Order of two Bloch levels at k = (0, 1, 0) in a base-centred orthorhombic lattice with space group Aea2

A particle in the infinite continuum has H = −∇² + V, with

V = 1.5 C₁ − 0.8 C₂ − 0.6 C₃
C₁ = cos x cos y cos z
C₂ = cos x cos y sin z
C₃ = sin 2x sin y cos z

The coordinates are the phases bᵢ·r of the conventional cell's reciprocal basis, so ∇² = ∂x² + 1.5∂y² + 2∂z², with energies in units of ħ²b₁²/2m. Reciprocal vectors G = (h, j, l) have integer entries with j + l even, and |G|² = h² + 1.5j² + 2l².

At Bloch vector k = (0, 1, 0), sector A is even under (x, y, z) → (x + π, −y + π, z), and odd under (−x + π, y + π, z). Sector B is odd under (−x + π, y + π, z) and (x + π, −y + π, z). Bound their lowest levels, E_A and E_B, and Δ = E_B − E_A.

Bounds are rounded outwards (lower ones down, upper ones up). Percentages and bounds on Δ come from the printed numbers.

Term by term V ≥ −(1.5×1 + 0.8×1 + 0.6×1) = −2.9, and subdividing the cell proves V ≥ v = −1.71.

Sector A has symmetrized waves of kinetic energy 1.5, 2.5, 5.5, …, of which 24 are needed.

function | kinetic energy t | mean square
f₁ = sin y | 1.5 | 1/2
f₂ = sin x cos y | 2.5 | 1/4
f₃ = cos 2x sin y | 5.5 | 1/4
f₄ = sin 2x cos z | 6 | 1/4
f₅ = cos x sin 2y sin z | 9 | 1/8
f₆ = cos x sin 2y cos z | 9 | 1/8
f₇ = sin y sin 2z | 9.5 | 1/4
f₈ = sin y cos 2z | 9.5 | 1/4
f₉ = sin 3x cos y | 10.5 | 1/4
f₁₀ = sin x cos y cos 2z | 10.5 | 1/8
f₁₁ = sin 2x cos 2y cos z | 12 | 1/8
f₁₂ = cos 2x sin y sin 2z | 13.5 | 1/8
f₁₃ = cos 2x sin y cos 2z | 13.5 | 1/8
f₁₄ = sin 3y | 13.5 | 1/2
f₁₅ = sin x cos 3y | 14.5 | 1/4
f₁₆ = cos 2x sin 3y | 17.5 | 1/4
f₁₇ = sin 3x cos y cos 2z | 18.5 | 1/8
f₁₈ = sin 3y sin 2z | 21.5 | 1/4
f₁₉ = sin 3y cos 2z | 21.5 | 1/4
f₂₀ = sin 3x cos 3y | 22.5 | 1/4
f₂₁ = sin x cos 3y cos 2z | 22.5 | 1/8
f₂₂ = cos 2x sin 3y sin 2z | 25.5 | 1/8
f₂₃ = cos 2x sin 3y cos 2z | 25.5 | 1/8
f₂₄ = sin 3x cos 3y cos 2z | 30.5 | 1/8

C₁f₁ = (1/2) f₆
C₂f₁ = (1/2) f₅
C₃f₁ = (1/2) f₄ − (1/2) f₁₁
Vf₁ = −0.3 f₄ − 0.4 f₅ + 0.75 f₆ + 0.3 f₁₁
C₁f₆ = (1/8) f₁ + (1/8) f₃ + (1/8) f₈ + (1/8) f₁₃ + (1/8) f₁₄ + (1/8) f₁₆ + (1/8) f₁₉ + (1/8) f₂₃
C₂f₆ = (1/8) f₇ + (1/8) f₁₂ + (1/8) f₁₈ + (1/8) f₂₂
C₃f₆ = (1/8) f₂ + (1/8) f₉ + (1/8) f₁₀ − (1/8) f₁₅ + (1/8) f₁₇ − (1/8) f₂₀ − (1/8) f₂₁ − (1/8) f₂₄
Vf₆ = 0.1875 f₁ − 0.075 f₂ + 0.1875 f₃ − 0.1 f₇ + 0.1875 f₈ − 0.075 f₉ − 0.075 f₁₀ − 0.1 f₁₂ + 0.1875 f₁₃ + 0.1875 f₁₄ + 0.075 f₁₅ + 0.1875 f₁₆ − 0.075 f₁₇ − 0.1 f₁₈ + 0.1875 f₁₉ + 0.075 f₂₀ + 0.075 f₂₁ − 0.1 f₂₂ + 0.1875 f₂₃ + 0.075 f₂₄

So f₁ has energy θ = 1.5, and squared couplings (after normalization) w₄ = 0.3²/2 = 0.045, w₅ = 0.4²/4 = 0.04, w₆ = 0.75²/4 = 0.140625 and w₁₁ = 0.3²/4 = 0.0225. Orthogonal to f₁ and f₆, H ≥ t + v ≥ 2.5 − 1.71 = 0.79. So E = 0.788 is a lower bound if the Schur complement of H − E on f₁ and f₆ is nonnegative. Each other function lowers that by at most the product of its couplings over t + v − E, which leaves 1/2 × [[a, b], [b, c]], with
a = 0.712 − 0.045/3.502 − 0.04/6.502 − 0.0225/9.502 ≥ 0.6906
c = 2.053 − 0.0028125/0.002 − (9/512)/3.002 − (289/12800)/7.002 − (27/6400)/8.002 − (1189/25600)/11.002 − 0.0028125/12.002 − (9/512)/15.002 − (9/6400)/16.002 − (289/12800)/19.002 − (27/6400)/20.002 − (289/25600)/23.002 − (9/6400)/28.002 ≥ 0.6294
b = 0.1875
As a > 0 and ac ≥ b², E_A ≥ 0.788. From above, f₁ + u f₆ has energy (1.5 + 0.375 u + 2.25 u²)/(1 + 0.25 u²), and u = −0.1 gives E_A ≤ 1.482.

Sector B starts at t = 1.5, 2.5, 3, …, of which 15 are needed.

function | t | mean square
g₁ = cos y | 1.5 | 1/2
g₂ = sin x sin y | 2.5 | 1/4
g₃ = cos x cos z | 3 | 1/4
g₄ = cos x sin z | 3 | 1/4
g₅ = cos 2x cos y | 5.5 | 1/4
g₆ = cos x cos 2y cos z | 9 | 1/8
g₇ = cos x cos 2y sin z | 9 | 1/8
g₈ = cos y cos 2z | 9.5 | 1/4
g₉ = cos y sin 2z | 9.5 | 1/4
g₁₀ = sin 3x sin y | 10.5 | 1/4
g₁₁ = sin x sin y cos 2z | 10.5 | 1/8
g₁₂ = sin 2x sin 2y cos z | 12 | 1/8
g₁₃ = cos 2x cos y cos 2z | 13.5 | 1/8
g₁₄ = cos 2x cos y sin 2z | 13.5 | 1/8
g₁₅ = sin 3x sin y cos 2z | 18.5 | 1/8

C₁g₁ = (1/2) g₃ + (1/2) g₆
C₂g₁ = (1/2) g₄ + (1/2) g₇
C₃g₁ = (1/2) g₁₂
Vg₁ = 0.75 g₃ − 0.4 g₄ + 0.75 g₆ − 0.4 g₇ − 0.3 g₁₂
C₁g₃ = (1/4) g₁ + (1/4) g₅ + (1/4) g₈ + (1/4) g₁₃
C₂g₃ = (1/4) g₉ + (1/4) g₁₄
C₃g₃ = (1/4) g₂ + (1/4) g₁₀ + (1/4) g₁₁ + (1/4) g₁₅
Vg₃ = 0.375 g₁ − 0.15 g₂ + 0.375 g₅ + 0.375 g₈ − 0.2 g₉ − 0.15 g₁₀ − 0.15 g₁₁ + 0.375 g₁₃ − 0.2 g₁₄ − 0.15 g₁₅

Here θ = 1.5, and w₃ = 0.75²/2 = 0.28125, w₄ = 0.4²/2 = 0.08, w₆ = 0.75²/4 = 0.140625, w₇ = 0.4²/4 = 0.04 and w₁₂ = 0.3²/4 = 0.0225. Keeping g₁ and g₃, with E = 0.776 below 2.5 − 1.71:
a = 0.724 − 0.08/0.514 − 0.180625/6.514 − 0.0225/9.514 ≥ 0.5382
c = 1.112 − 0.01125/0.014 − 0.0703125/3.014 − 0.0903125/7.014 − 0.016875/8.014 − (289/6400)/11.014 − 0.005625/16.014 ≥ 0.2656
b = 0.375
As a > 0 and ac ≥ b², E_B ≥ 0.776. From above, g₁ + u g₃ has energy (1.5 + 0.75 u + 1.5 u²)/(1 + 0.5 u²), and u = −0.45 gives E_B ≤ 1.332.

So far −0.706 ≤ Δ ≤ 0.544, which leaves the order open. Now let P project on a sector's n functions of least kinetic energy, listed above or not. Ritz's upper bound ignores the rest. Schur's lower bound keeps the couplings to them, but lowers V to −1.71 among them. Aronszajn's lowers W = V + 1.71 ≥ 0 to WP(PWP)⁻¹PW, and also bounds the second level, which Temple's inequality needs.

sector | n | Ritz (upper) | Schur | Aronszajn | Temple | (upper − best lower)/splitting | time
A | 1 | 1.50 | 0.78 | 0.78 | no bound | 344% | 4 ms
A | 3 | 1.500 | 1.449 | 1.451 | 1.224 | 23% | 4 ms
A | 7 | 1.4656 | 1.4628 | 1.4628 | 1.4407 | 1.3% | 4 ms
A | 17 | 1.463347 | 1.463265 | 1.463266 | 1.461962 | 0.039% | 6 ms
A | 41 | 1.4632749 | 1.4632727 | 1.4632727 | 1.4632152 | 0.0011% | 8 ms
B | 1 | 1.50 | 0.77 | 0.78 | no bound | 344% | 4 ms
B | 4 | 1.288 | 1.245 | 1.247 | 1.084 | 20% | 3 ms
B | 9 | 1.2580 | 1.2536 | 1.2537 | 1.2236 | 2.1% | 3 ms
B | 20 | 1.25436 | 1.25419 | 1.25420 | 1.25220 | 0.077% | 4 ms
B | 48 | 1.2542149 | 1.2542121 | 1.2542121 | 1.2541525 | 0.0013% | 7 ms

Hence −0.2090628 ≤ Δ ≤ −0.2090578, and B is lower. Among all the levels at this k (uncertified), E_A is band 2 and E_B is band 1.

First-order perturbation theory gives Δ = 0, missing the splitting. Second order gives 1.5 − 0.045/4.5 − 0.180625/7.5 − 0.0225/10.5 ≈ 1.46377 for A, which is provably too high, by about 0.24% of |Δ|. For B it gives 1.5 − 0.36125/1.5 − 0.180625/7.5 − 0.0225/10.5 ≈ 1.23294, which is provably too low, by about 10% of |Δ|.

Against E_B ≈ 1.254212 (from a more precise calculation), at n = 9 the Ritz value, 1.257936, is 0.003724 too high and the Schur bound, 1.253636, is 0.000576 too low. The omitted part of the state has mean kinetic energy 12 and mean potential −0.3 (uncertified), where the bound assumes −1.71. Giving every omitted function the least of their kinetic energies, 10.5, makes the Schur bound 1.252468, which multiplies its error by 3.0. Using the floor −2.9 instead makes the Schur bound 1.253008, which multiplies its error by 2.1.